Bounds on the spin states of a linear bridge between formally e_g¹ and e_g³ ions

The cluster has five orbitals and six electrons, with model parameters in eV:
- ion A: orbitals z² and x²−y² at ε = 1.5, with x²−y² raised by 0.5; U = 3, J = 0.5
- ligand L: orbital z at ε = 0; no interaction
- ion B: orbitals z² and x²−y² at ε = −4, with x²−y² raised by 0.5; U = 3, J = 0.5
Each atom has Σ εᵢnᵢ + U Σ nᵢ↑nᵢ↓, plus Kanamori's (U − 5J/2)nᵢnⱼ − 2J Sᵢ·Sⱼ + J(c†ᵢ↑c†ᵢ↓cⱼ↓cⱼ↑ + h.c.) for each pair of its orbitals. The hopping −t Σσ (c†ᵢσ cⱼσ + h.c.) has t = 1 for A(z²)–L(z) and B(z²)–L(z).

E(S) is this finite model's lowest energy with total spin S, measured from −3.5 eV, the rounded minimum without hopping. Which spin is lowest, and how much of the Hilbert space does a proof need?

Bounds are rounded outwards (lower ones down, upper ones up, after a tiny safety margin that can shift even round values). Unless stated otherwise, differences and percentages come from the printed numbers, and those marked ≤ are rounded up.

Write n(s) for an atom with n electrons and spin s. The atomic multiplets used below are
- A: 0(0) at 0; 1(1/2) at 1.5; 2(0) at 5.793 and 7.207
- L: 0 for any filling
- B: 2(1) at −6; 2(0) at −5.207 and −3.793; 3(1/2) at −5 and −4.5; 4(0) at −2

Sort the states of spin S into classes by the multiplet on each atom. If a state's parts have lengths xₖ, then ⟨H⟩ ≥ Σ fₖxₖ² − 2Σ τₖₗxₖxₗ, where fₖ is class k's atomic energy and τₖₗ, for l < k, is the norm of the hopping between two classes. So this comparison matrix's lowest eigenvalue bounds E(S) from below. H also conserves the parity of the electron count in each of {A(z²), L(z), B(z²)}, A(x²−y²) and B(x²−y²), so each parity sector can have its own matrix, and E(S) is at least the least of their bounds. Numerically a lowest state lies in (even, even, even) for S = 0 and (odd, even, odd) for S = 1. There the matrix has 19 classes for S = 0 and 11 classes for S = 1, of which the table lists the main ones.

class | A L B | f | τ to earlier rows, S = 0 | τ to earlier rows, S = 1 | x² at the bound, S = 0 | true weight
1 | 1(1/2) 2(0) 3(1/2) | 0 | no such state | – | – | –
2 | 1(1/2) 2(0) 3(1/2) | 0.5 | – | no such state | 0.633 | 0.633
3 | 0(0) 2(0) 4(0) | 1.5 | – | no such state | 0.119 | 0.119
4 | 1(1/2) 1(1/2) 4(0) | 3 | 1.00 to 2, 1.41 to 3 | no such state | 0.192 | 0.193
5 | 2(0) 2(0) 2(1) | 3.293 | no such state | – | – | –
6 | 2(0) 2(0) 2(0) | 4.086 | – | no such state | 0.0006 | 0.0005
7 | 2(0) 1(1/2) 3(1/2) | 4.293 | no such state | 0.924 to 1, 1.00 to 5 | – | –
8 | 2(0) 2(0) 2(1) | 4.707 | no such state | – | – | –
9 | 2(0) 1(1/2) 3(1/2) | 4.793 | 0.924 to 2, 0.541 to 6 | no such state | 0.036 | 0.036
10 | 2(0) 2(0) 2(0) | 5.5 | 1.31 to 9 | no such state | 0.002 | 0.002
11 | 2(0) 1(1/2) 3(1/2) | 5.707 | no such state | 0.383 to 1, 1.00 to 8 | – | –
12 | 2(0) 1(1/2) 3(1/2) | 6.207 | 0.383 to 2 | no such state | 0.004 | 0.003
13 | 2(0) 0(0) 4(0) | 7.293 | 1.31 to 4, 1.41 to 9 | no such state | 0.012 | 0.012
14 | 2(0) 0(0) 4(0) | 8.707 | 0.541 to 4, 1.41 to 12 | no such state | 0.001 | 0.001
the rest | … | … | … | … | 0.0003 | 0.0001

With their entries unrounded, the whole matrices' lowest eigenvalues are at least −0.2997 and −0.2295. Next, keep all states below a cut in f. Alone they give an upper bound. Keeping their coupling to the rest, whose own block is replaced by floors from its comparison matrix, gives a lower bound. For S = 0 the cuts keep 3, 6, 23 and 31 of 50 states. The last row is a verified diagonalization, and the others took 0.2 s in all.

method | E(0) | E(1)
classes by charge alone | ≥ −0.995 | ≥ −0.915
classes by multiplet | ≥ −0.300 | ≥ −0.230
classes by multiplet and parity | ≥ −0.300 | ≥ −0.230
cut at 1 eV | [−0.300, 0.001] | [−0.230, 0.001]
cut at 3 eV | [−0.300, 0.001] | [−0.230, 0.001]
cut at 6 eV | [−0.300, −0.224] | [−0.228, −0.227]
cut at 10 eV | [−0.299, −0.297] | [−0.228, −0.227]
all states | [−0.2981, −0.2980] | [−0.2272, −0.2271]

For S = 0 the multiplet bound in the sector shown misses the last row's upper end by 0.0017 eV, or 0.57% of |E(0)|, which measures the gain from hopping. Making the true state's couplings between classes all negative accounts for 100% of the unrounded slack; that part is interference around loops of classes. The ground state is a singlet, as the same diagonalization puts the spins not shown at or above 1.78 eV, and the triplet is 70.8 to 71.0 meV higher. Given its upper bound, the rows down to classes by multiplet already exclude the other spin shown.

With every hopping scaled, the bound by multiplet and parity and a numerical eigenvector give these brackets.

factor | E(0) | E(1) | width/|E(0)|
0.25 | [−0.01404, −0.01403] | [−0.01406, −0.01404] | ≤0.08%
0.5 | [−0.05626, −0.05612] | [−0.05647, −0.05633] | 0.25%
1.5 | [−1.2740, −1.2676] | [−1.009, −0.827] | 0.50%
2 | [−2.418, −2.401] | [−2.242, −1.884] | 0.71%